A ground-state bootstrap for a spin-½ chain with XXX, XZZ and ZYY terms

Each site n ∈ ℤ has a spin ½, with Pauli matrices Xₙ, Yₙ, Zₙ, and

H = Σₙ [−XₙXₙ₊₁Xₙ₊₂ − 1.5 XₙZₙ₊₁Zₙ₊₂ + 0.25 ZₙYₙ₊₁Yₙ₊₂].

Without a trial state, bound ⟨XₙXₙ₊₁Xₙ₊₂⟩ and the energy per site, e, in every translation-invariant ground state.

Bounds are rounded outwards (lower ones down, upper ones up). Widths and percentages come from the printed bounds.

A ground state is stationary and no local operator A can lower its energy, so ⟨[H, A]⟩ = 0 and ⟨A†[H, A]⟩ ≥ 0. Here

[H, Xₙ] = 2i(−1.5Xₙ₋₂Zₙ₋₁Yₙ − 0.25Zₙ₋₂Yₙ₋₁Zₙ − 1.5Xₙ₋₁YₙZₙ₊₁ − 0.25Zₙ₋₁ZₙYₙ₊₁ + 0.25YₙYₙ₊₁Yₙ₊₂),
[H, Yₙ] = 2i(−Xₙ₋₂Xₙ₋₁Zₙ + 1.5Xₙ₋₂Zₙ₋₁Xₙ + 1.5Xₙ₋₁XₙZₙ₊₁ − Xₙ₋₁ZₙXₙ₊₁ − 0.25XₙYₙ₊₁Yₙ₊₂ − ZₙXₙ₊₁Xₙ₊₂ − 1.5ZₙZₙ₊₁Zₙ₊₂),
[H, Zₙ] = 2i(Xₙ₋₂Xₙ₋₁Yₙ + 0.25Zₙ₋₂Yₙ₋₁Xₙ + Xₙ₋₁YₙXₙ₊₁ + 0.25Zₙ₋₁XₙYₙ₊₁ + YₙXₙ₊₁Xₙ₊₂ + 1.5YₙZₙ₊₁Zₙ₊₂).

A semidefinite program over locally translation-invariant density matrices on four spins gives only ⟨XₙXₙ₊₁Xₙ₊₂⟩ ≥ −1. Each line adds one equation, or the real part of one inequality, rescaled and with its strings translated to the origin. It was picked for its gain and brevity, from up to 12 violated ones tried at that step. Its value at the previous optimum and the program's new bound follow. Any last steps that gained almost nothing are left out.
- A = Z₁: ⟨6X₁X₂X₃ + 3X₁Z₂Z₃ − Z₁Y₂Y₃⟩ ≥ 0 (was −6.00), and now ⟨XₙXₙ₊₁Xₙ₊₂⟩ ≥ −0.378.
- A = Z₂ − iY₁X₂: ⟨Z₁ − 12X₁X₂X₃ − 2X₁Z₂Z₃ + 2Z₁Y₂Y₃ + 4Z₁Z₂X₃⟩ ≤ 0 (was 2.56), and now ⟨XₙXₙ₊₁Xₙ₊₂⟩ ≥ −0.312.
- A = X₁Y₂: ⟨6X₁Z₂ − 4Z₁X₂ − Z₁Z₂ − 4X₁Z₃ + Y₁Y₃ − X₁X₂Y₃Y₄ − 4X₁Z₂X₃X₄ − 6X₁Z₂Y₃Y₄ − 6X₁Z₂Z₃Z₄ − Z₁Y₂Z₃Y₄⟩ = 0 (was 5.07), and now ⟨XₙXₙ₊₁Xₙ₊₂⟩ ≥ −0.300.

Starting afresh from ⟨XₙXₙ₊₁Xₙ₊₂⟩ ≤ 1:
- A = 2X₁ + iZ₁Y₂: ⟨4Z₁ + 16X₁X₂X₃ − 60X₁Z₂Z₃ + 15Z₁Y₂Y₃ + 4Z₁Y₂Y₄⟩ ≤ 0 (was 16.00), and now ⟨XₙXₙ₊₁Xₙ₊₂⟩ ≤ 0.968.

Starting afresh from e ≤ 1.610:
- A = Y₁ − 3Y₂: ⟨78X₁X₂X₃ + 102X₁Z₂Z₃ − 18Z₁X₂Z₃ − 5Z₁Y₂Y₃ + 12Z₁Z₂X₃⟩ ≥ 0 (was −125.53), and now e ≤ 0.321.
- A = 2X₁X₂ − Z₁Z₂: ⟨4X₁X₂X₃ + 30X₁Z₂Z₃ + 12Z₁X₂Z₃ − 5Z₁Y₂Y₃ − 2Z₁Y₂Y₄⟩ ≥ 0 (was −17.09), and now e ≤ 0.201.
- A = Z₂ − iY₁X₂: ⟨Z₁ − 12X₁X₂X₃ − 2X₁Z₂Z₃ + 2Z₁Y₂Y₃ + 4Z₁Z₂X₃⟩ ≤ 0 (was 8.22), and now e ≤ 0.088.

The state may be averaged over complex conjugation and over the Pauli strings that commute with H, which settles many equations. With the remaining ones that fit the window (for single strings A within it), and the inequalities of all A on k adjacent spins, the bounds are as follows. Widths are those of e, relative to the estimate |e| ≈ 1.42688 from the trial state below.

spins | k | equations | ⟨XₙXₙ₊₁Xₙ₊₂⟩ | e | width / |e| | time
3 | 1 | 1 | −0.528 to 1 | −2.501 to 0.001 | 175% | 0.06 s
4 | 2 | 5 | −0.281 to 0.967 | −1.609 to 0.001 | 113% | 0.2 s
5 | 3 | 22 | −0.026 to 0.857 | −1.602 to −0.662 | 66% | 2 s
6 | 3 | 92 | −0.004 to 0.826 | −1.602 to −0.667 | 66% | 28 s

A matrix-product state of bond dimension 32 has ⟨XₙXₙ₊₁Xₙ₊₂⟩ = 0.7576 and proves e ≤ −1.42688. On five spins:

conditions | ⟨XₙXₙ₊₁Xₙ₊₂⟩
equations only | −0.997 to 0.997
equations, k = 1 | −0.337 to 0.997
equations, k = 2 | −0.257 to 0.955
equations, k = 3 | −0.026 to 0.857
e ≤ −1.42688 only | 0.506 to 0.945
equations, k = 3, e ≤ −1.42688 | 0.528 to 0.857

The interval from commutators, of width 0.883, is 2.0 times wider than the one from the trial energy, of width 0.439. On five spins positivity alone gives e ≥ −1.602, and commutators add nothing to these digits. Without a trial state, the best bounds are −0.004 ≤ ⟨XₙXₙ₊₁Xₙ₊₂⟩ ≤ 0.826 and −1.602 ≤ e ≤ −0.667. They come from the first table's row for six spins. The programs' certificates are not printed.